Cutting a 12-site piece of the triangular lattice into fragments: lower bounds in the attractive Hubbard model

The sites, with one orbital each, lie on a triangular grid:

 1   2
       3   4   5
     6   7   8   9  10
                  11  12

The 18 nearest-neighbour bonds are 1–2–3–4–5, 6–7–…–12, 3–6, 3–7, 4–7, 4–8, 5–8, 5–9, 9–11 and 10–12. The Hamiltonian is H = −t Σ hᵢⱼ + U Σ nᵢ↑nᵢ↓, where hᵢⱼ = Σσ (c†ᵢσ cⱼσ + h.c.) hops along a bond. Here t = 1 and U = −6, so energies are in units of t.

We bound E₀, the lowest energy of this finite lattice model with 10 electrons, using interacting pieces of at most five sites.

Bounds are rounded outwards (lower ones down, upper ones up, after a tiny safety margin that can shift even round values). Gaps and percentages come from the printed numbers.

From above, the best determinant found gives −35.191 and a Lanczos vector of spin 0 over 627,264 determinants gives E₀ ≤ −36.901, with a hopping energy of −12.3. For a lower bound, put xᵢ = nᵢ − 1 and qᵢ = xᵢ²/2. Since Σxᵢ = −2, the on-site terms equal −6Σqᵢ + 6, and any multiple μ(Σxᵢ + 2) can be subtracted. If H is cut into pieces, E₀ is at least the sum of their lowest eigenvalues, each taken over all electron numbers N and spins S (Anderson's bound).

Start with the bonds. Each term is shared equally among those of the 18 pieces that contain it. Here μ = −1.2, which leaves a constant of 8.4. Like pieces share a row.

piece | how many | N, S | energy ≥
−h₁₂ − 6q₁ − 3q₂ + 1.2x₁ + 0.6x₂ | 1 | 0, 0 | −6.301
−h₂₃ − 3q₂ − 1.5q₃ + 0.6x₂ + 0.3x₃ | 3 | 2, 0 | −3.475
−h₃₄ − 1.5(q₃ + q₄) + 0.3(x₃ + x₄) | 6 | 2, 0 | −2.887
−h₄₅ − 1.5q₄ − 2q₅ + 0.3x₄ + 0.4x₅ | 5 | 2, 0 | −3.064
−h₁₀,₁₁ − 2(q₁₀ + q₁₁) + 0.4(x₁₀ + x₁₁) | 1 | 2, 0 | −3.237
−h₁₀,₁₂ − 2q₁₀ − 3q₁₂ + 0.4x₁₀ + 0.6x₁₂ | 2 | 2, 0 | −3.636

So E₀ ≥ 8.4 − 6.301 − 3×3.475 − 6×2.887 − 5×3.064 − 3.237 − 2×3.636 = −51.477. The pieces' ground states disagree: ⟨q₂⟩ is 0.381 in {2, 3} but 0.500 in {1, 2} (the symmetry-averaged trial state has 0.442). Moving a little of a term to the piece where it contributes the higher energy raises the sum.

The next table tunes the shares, then adds a free-electron piece that spans the whole graph (its minimum is −Σ|one-electron levels|), and then lets overlapping pieces trade terms Sᵢ·Sⱼ, xᵢxⱼ and longer hops that cancel in the sum. Each entry has its own tuned μ. A piece that lies inside a larger one is dropped.

pieces | how many | sites in each | equal | tuned | free piece | trades | gap/hopping energy | seconds
bonds | 18 | 2 | −51.46 | −50.63 | −43.71 | −43.71 | 55% | 2.0
stars (a site and its neighbours) | 7 | 3–5 | −39.08 | −37.84 | −37.84 | −37.66 | 6.2% | 3.3
connected triples | 28 | 3 | −44.41 | −42.08 | −41.11 | −40.68 | 31% | 4.8
connected sets of four | 44 | 4 | −43.32 | −38.78 | −38.78 | −38.56 | 13% | 43

For the stars, the three steps remove 57%, 0% and 8% of the equal shares' gap.

Here is a whole certificate on the stars, with the shares from the column “tuned” rounded. Here μ = 0.05, which leaves a constant of 5.9. A piece's slack is its mean in the trial state less its bound.

piece | copies | N, S | energy ≥ | slack
−h₁₂ − 0.6h₂₃ − 6q₁ − 5.95q₂ + 0.15q₃ − 0.05x₁ − 0.07x₂ + 0.01x₃ | 1 | 4, 0 | −6.704 | 0.028
−0.4(h₂₃ + h₆₇) − 0.44h₃₄ − 0.7h₃₆ − 0.51h₃₇ − 0.2h₄₇ − 0.05q₂ − 5.08q₃ − 0.01q₄ − 3.36q₆ − 1.5q₇ + 0.02x₂ − 0.03x₃ − 0.05x₆ − 0.07x₇ | 1 | 6, 0 | −6.072 | 0.136
−0.26h₃₄ − 0.07h₃₇ − 0.28h₄₅ − 0.25h₄₇ − 0.29h₄₈ − 0.11h₅₈ − 0.16h₇₈ + 0.07q₃ − 3.01q₄ − 0.29q₅ − 0.59q₇ − 0.7q₈ + 0.02x₃ − 0.01x₄ + 0.03x₅ − 0.03x₇ − 0.02x₈ | 1 | 4, 0 | −2.875 | 0.139
−0.3(h₃₄ + h₃₆) − 0.42(h₃₇ + h₄₇) − 0.11h₄₈ − 0.6h₆₇ − 0.33h₇₈ − 1.14q₃ − 1.19q₄ − 2.64q₆ − 4.1q₇ + 0.16q₈ − 0.05x₃ − 0.01x₄ − 0.02x₇ + 0.04x₈ | 1 | 4, 0 | −5.482 | 0.132
−0.72h₄₅ − 0.13h₄₇ − 0.6h₄₈ − 0.86h₅₈ − 0.55h₅₉ − 0.51h₇₈ − 0.64h₈₉ − 1.79q₄ − 5.25q₅ + 0.19q₇ − 5.53q₈ − 0.99q₉ − 0.03x₄ − 0.07(x₅ + x₈) + 0.07x₇ − 0.01x₉ | 1 | 4, 0 | −8.380 | 0.247
−0.03h₅₈ − 0.45h₅₉ − 0.36h₈₉ − 0.42(h₉,₁₀ + h₉,₁₁) − 0.09h₁₀,₁₁ − 0.46q₅ + 0.07q₈ − 5.29q₉ − 0.52(q₁₀ + q₁₁) − 0.01x₅ − 0.03x₉ + 0.02(x₁₀ + x₁₁) | 1 | 4, 0 | −4.122 | 0.209
−0.58(h₉,₁₀ + h₉,₁₁) − 0.91h₁₀,₁₁ − (h₁₀,₁₂ + h₁₁,₁₂) + 0.28q₉ − 5.48(q₁₀ + q₁₁) − 6q₁₂ − 0.01x₉ − 0.07(x₁₀ + x₁₁) − 0.05x₁₂ | 1 | 4, 0 | −10.114 | 0.056

So E₀ ≥ 5.9 − 6.704 − 6.072 − 2.875 − 5.482 − 8.380 − 4.122 − 10.114 = −37.849. The slacks add up to 0.947, which is this certificate's gap up to rounding, and 26% of that lies in the piece on {4, 5, 7, 8, 9}. The best entry in the table of all the cuts gives −37.66 ≤ E₀ ≤ −36.901.